Building the Kantorovich potential of four electrons on 11 sites of a square lattice

A finite lattice model has four electrons, at most one per site. The sites are A (1,0), B (2,0), C (0,1), D (1,1), E (2,1), F (3,1), G (4,1), H (1,2), J (2,2), K (3,2), L (2,3):

    A B
  C D E F G
    H J K
      L

The gate-screened pair energy 120(1/r − 1/√(r² + 9)) is rounded to w = 82, 49, 27, 22, 13, 12, 10, 6 at squared distances r² = 1, 2, 4, 5, 8, 9, 10, 16. The mean occupations are ρ = A 0.4, B 0.6, C 0.6, D 0.2, E 0.1, F 0.2, G 0.2, H 0.5, J 0.6, K 0.1, L 0.5. A plan is a mixture of configurations (lists of occupied sites) with these means, and V is the least mean repulsion of any plan. No quantum state with these occupations has less.

The pair energies are
   B  C  D  E  F  G  H  J  K  L
A 82 49 82 49 22 10 27 22 13 10
B    22 49 82 49 22 22 27 22 12
C       82 27 12  6 49 22 10 13
D          82 27 12 82 49 22 22
E             82 27 49 82 49 27
F                82 22 49 82 22
G                   10 22 49 13
H                      82 27 49
J                         82 82
K                            49

Given any potential u on the sites, call a configuration's repulsion minus its sum of u its net energy. If c is the lowest of the 330 net energies, averaging gives V ≥ c + Σ u_i ρ_i. Start from the Hartree potential Σ_{j≠i} w_ij ρ_j, rounded: u = A 139, B 114, C 101, D 211, E 215, F 135, G 72, H 158, J 161, K 147, L 112. The lowest is AEHK, with c = 214 − 139 − 215 − 158 − 147 = −445, so V ≥ −445 + 536 = 91.

If every lowest configuration has at most k electrons in a set S, but ρ(S) > k, raising u on S by δ gains δ(ρ(S) − k), until a fuller configuration ties. Each step scans many sets for an S with a large gain. It lists the configurations that are lowest, then one that ties with them soonest and its present net energy. A site written twice counts double, and is raised by 2δ.
1. S = BCHJL has ρ = 2.8 but gets 1 from AEHK. AEHL has 2 there, at 211 − 139 − 215 − 158 − 112 = −413, so δ = 32. Now u = (139, 146, 133, 211, 215, 135, 72, 190, 193, 147, 144), c = −477, V ≥ 148.6.
2. S = ABCFGJ has ρ = 2.6 but gets 1 from AEHK, AEHL. BCHK has 2 there, at 152 − 146 − 133 − 190 − 147 = −464, so δ = 13. Now u = (152, 159, 146, 211, 215, 148, 85, 190, 206, 147, 144), c = −490, V ≥ 169.4.
3. S = CFGJL has ρ = 2.1 but gets at most 1 from AEHK, AEHL, BCHK. BCFJ has 3 there, at 181 − 159 − 146 − 148 − 206 = −478, so δ = 12/2 = 6. Now u = (152, 159, 152, 211, 215, 154, 91, 190, 212, 147, 150), c = −496, V ≥ 176.
4. S = ACDGHJKL has ρ = 3.1 but gets at most 3 from AEHL, BCFJ, BCHK. ACGJ has 4 there, at 131 − 152 − 152 − 91 − 212 = −476, so δ = 20. Now u = (172, 159, 172, 231, 215, 154, 111, 210, 232, 167, 170), c = −556, V ≥ 178.
5. S = ABDHJ has ρ = 2.3 but gets 2 from ACGJ, AEHL, BCHK. AGHJ has 3 there, at 173 − 172 − 111 − 210 − 232 = −552, so δ = 4. Now u = (176, 163, 172, 235, 215, 154, 111, 214, 236, 167, 170), c = −564, V ≥ 179.2.
6. S = CDFHJL has ρ = 2.6 but gets 2 from ACGJ, AEHL, AGHJ, BCHK, BDGJ. BCJL has 3 there, at 178 − 163 − 172 − 236 − 170 = −563, so δ = 1. Now u = (176, 163, 173, 236, 215, 155, 111, 215, 237, 167, 171), c = −566, V ≥ 179.8.
7. S = F has ρ = 0.2 but gets none from ACGJ, AEHL, AGHJ, BCHK, BCJL, BDGJ, BDJL. ACFJ has 1 there, at 176 − 176 − 173 − 155 − 237 = −565, so δ = 1. Now u = (176, 163, 173, 236, 215, 156, 111, 215, 237, 167, 171), c = −566, V ≥ 180.
8. S = AABBCCDDEFGHL has ρ = 5.1 but gets at most 5 from ACFJ, ACGJ, AEHL, AFHL, AGHJ, BCHK, BCJL, BDGJ, BDJL. ACEL has 6 there, at 175 − 176 − 173 − 215 − 171 = −560, so δ = 6. Now u = (188, 175, 185, 248, 221, 162, 117, 221, 237, 167, 177), c = −596, V ≥ 180.6.
9. S = HJ has ρ = 1.1 but gets at most 1 from ACEL, ACFJ, ACGJ, AEHL, AFHL, BCHK, BCJL, BDGJ, BDJL. BCHJ has 2 there, at 224 − 175 − 185 − 221 − 237 = −594, so δ = 2. Now u = (188, 175, 185, 248, 221, 162, 117, 223, 239, 167, 177), c = −598, V ≥ 180.8.
10. S = ABCCDDEFGHL has ρ = 4.1 but gets 4 from ACFJ, ACGJ, AEHL, AFHL, BCHJ, BCHK, BCJL, BDGJ, BDJL. ACEL has 5 there, at 175 − 188 − 185 − 221 − 177 = −596, so δ = 2. Now u = (190, 177, 189, 252, 223, 164, 119, 225, 239, 167, 179), c = −606, V ≥ 181.

The lowest configurations can now be mixed into ρ, and such a plan attains the bound:
probability | configuration | repulsion | sum of u
0.2 | AFHL | 22 + 27 + 10 + 22 + 22 + 49 = 152 | 758
0.2 | BCHJ | 22 + 22 + 27 + 49 + 22 + 82 = 224 | 830
0.1 | ACEL | 49 + 49 + 10 + 27 + 13 + 27 = 175 | 781
0.1 | ACGJ | 49 + 10 + 22 + 6 + 22 + 22 = 131 | 737
0.1 | BCHK | 22 + 22 + 22 + 49 + 10 + 27 = 152 | 758
0.1 | BCJL | 22 + 27 + 12 + 22 + 13 + 82 = 178 | 784
0.1 | BDGJ | 49 + 22 + 27 + 12 + 49 + 22 = 181 | 787
0.1 | BDJL | 49 + 27 + 12 + 49 + 22 + 82 = 241 | 847
Hence V = 0.2·152 + 0.2·224 + 0.1·175 + 0.1·131 + 0.1·152 + 0.1·178 + 0.1·181 + 0.1·241 = 181, which is 86.54 below the mean field, Σ_{i<j} w_ij ρ_i ρ_j = 267.54. Relative to that 86.54, the gap was 104% initially, 13% after step 2, 2.1% after step 5, 0.46% after step 8 and 0.23% after step 9.

A state with this density exceeds V by its mean net energy above c. The next configurations are ADGJ (3 above), BCGJ (3 above), BCHL (3 above), CDFJ (3 above), CEHL (4 above) and ADFL (6 above), which ties with one other. So any state with this density, quantum or classical, whose repulsion is at most 181.3 has at least 90% of its probability on the 13 lowest ones.